Random springs in a harmonic square tube: the zero-point energy

Atoms of mass 1 on the infinite square tube (four legs, joined by a ring of rungs at every step) have one displacement x each. A site has 2 leg bonds and 2 rung bonds. A bond costs ½K(x_i − x_j)², with K = 2 (leg) and 1 (rung), and each site has a tether 2x². Independently, with probability 2/3, each bond has its stiffness multiplied by 4.
Bound the quantum ground-state energy per atom, e, with ħ = 1.

Bounds and ranges, including those in percent, are rounded outwards (lower ends down, upper ends up). Gaps and other percentages come from the printed bounds.

Let ξ = 1 or 4 be the factor on a bond's stiffness, so that ξ_k = ⟨ξᵏ⟩ = 3, 11, 43, 171. With D the force-constant matrix in mass-weighted coordinates, e = ½ tr √D per atom. This is 1.559931 to 1.559932 if every ξ = 1, and 2.565491 to 2.565492 if every ξ = 4. It is jointly concave in the ξ's and, as a trace norm, jointly convex in their square roots. By Jensen's inequality, the uniform crystal with ξ = 3 gives e ≤ 2.2818, and that with ξ = 25/9 = ⟨√ξ⟩² gives e ≥ 2.2136. Raising one ξ lowers D^(−1/2), and with it the slope of e in any other, so e is also concave in the probability. Two pure domains thus give e ≥ 1/3 × 1.559931 + 2/3 × 2.565491 ≥ 2.2303.

At most μ₀ = 1 mode per atom can have ω > 0. The moments μ_k = tr Dᵏ per atom are sums over closed walks on the springs. Staying on one has the weight K(1/m_i + 1/m_j), and stepping to another at the same atom ±K/m (a tether is a spring with one end fixed). Using one bond j times brings a factor ξ_j:
μ₁ = 4 + 6ξ₁ = 22
μ₂ = 16 + 48ξ₁ + 20ξ₂ + 26ξ₁² = 614
μ₃ = 64 + 288ξ₁ + 240ξ₂ + 312ξ₁² + 72ξ₃ + 252ξ₁ξ₂ + 72ξ₁³ = 19732
μ₄ = 256 + 1536ξ₁ + 1920ξ₂ + 2496ξ₁² + 1152ξ₃ + 4032ξ₁ξ₂ + 1152ξ₁³ + 272ξ₄ + 1184ξ₁ξ₃ + 594ξ₂² + 1476ξ₁²ξ₂ + 130ξ₁⁴ = 689920

Now 2e sums ω over the modes, and μ_k sums ω²ᵏ. By Hölder's inequality, e ≤ ½√(μ₀μ₁) ≤ 2.3453 and e ≥ ½√(μ₁³/μ₂) ≥ 2.0821. Polynomials that are nonnegative for ω ≥ 0 and have no odd power beyond ω, summed over the modes, do better:
(ω − 4)²(ω − 6)²(ω² + 20ω + 124) = ω⁶ − 128ω⁴ + 9328ω² − 48000ω + 71424 ≥ 0, so 96000e ≤ 71424μ₀ + 9328μ₁ − 128μ₂ + μ₃, or e ≤ 2.2686.
ω(ω − 4)²(ω − 6)²(31ω³ + 620ω² + 4444ω + 12000) = 31ω⁸ − 3368ω⁶ + 137968ω⁴ − 3200256ω² + 6912000ω ≥ 0, so 13824000e ≥ 3200256μ₁ − 137968μ₂ + 3368μ₃ − 31μ₄, or e ≥ 2.2253.

Such polynomials with n double roots need the moments up to μ_2n, and the best roots are Gauss nodes. The moments are exact, from an expansion in the fluctuations of ξ with the listed number of terms.
n | μ_2n/μ_(2n−1) | terms | e ≥ | e ≤ | gap/upper bound | seconds from n − 1 to n
2 | 35.0 | 110 | 2.226 | 2.267 | 1.8% | 0.003
3 | 38.3 | 792 | 2.2506 | 2.2605 | 0.44% | 0.005
4 | 40.2 | 5326 | 2.25652 | 2.25941 | 0.13% | 0.02
5 | 41.5 | 34192 | 2.25829 | 2.25918 | 0.039% | 0.2
6 | 42.4 | 211581 | 2.258866 | 2.259120 | 0.011% | 2
7 | 43.1 | 1269991 | 2.259040 | 2.259108 | 0.0030% | 9
In all, 2.259040 ≤ e ≤ 2.259108.

The random mixture lies 1.288% to 1.292% above two pure domains. At other probabilities, with n = 6:
probability | μ₁ | μ₂ | e ≥ | e ≤ | excess over domains
0.1 | 11.8 | 172.34 | 1.672418 | 1.672503 | 0.718% to 0.724%
0.25 | 14.5 | 274.625 | 1.836088 | 1.836229 | 1.367% to 1.376%
0.5 | 19 | 468.5 | 2.095282 | 2.095503 | 1.57% to 1.59%
0.75 | 23.5 | 691.625 | 2.337993 | 2.338254 | 1.03% to 1.05%
0.9 | 26.2 | 839.54 | 2.476122 | 2.476382 | 0.45% to 0.47%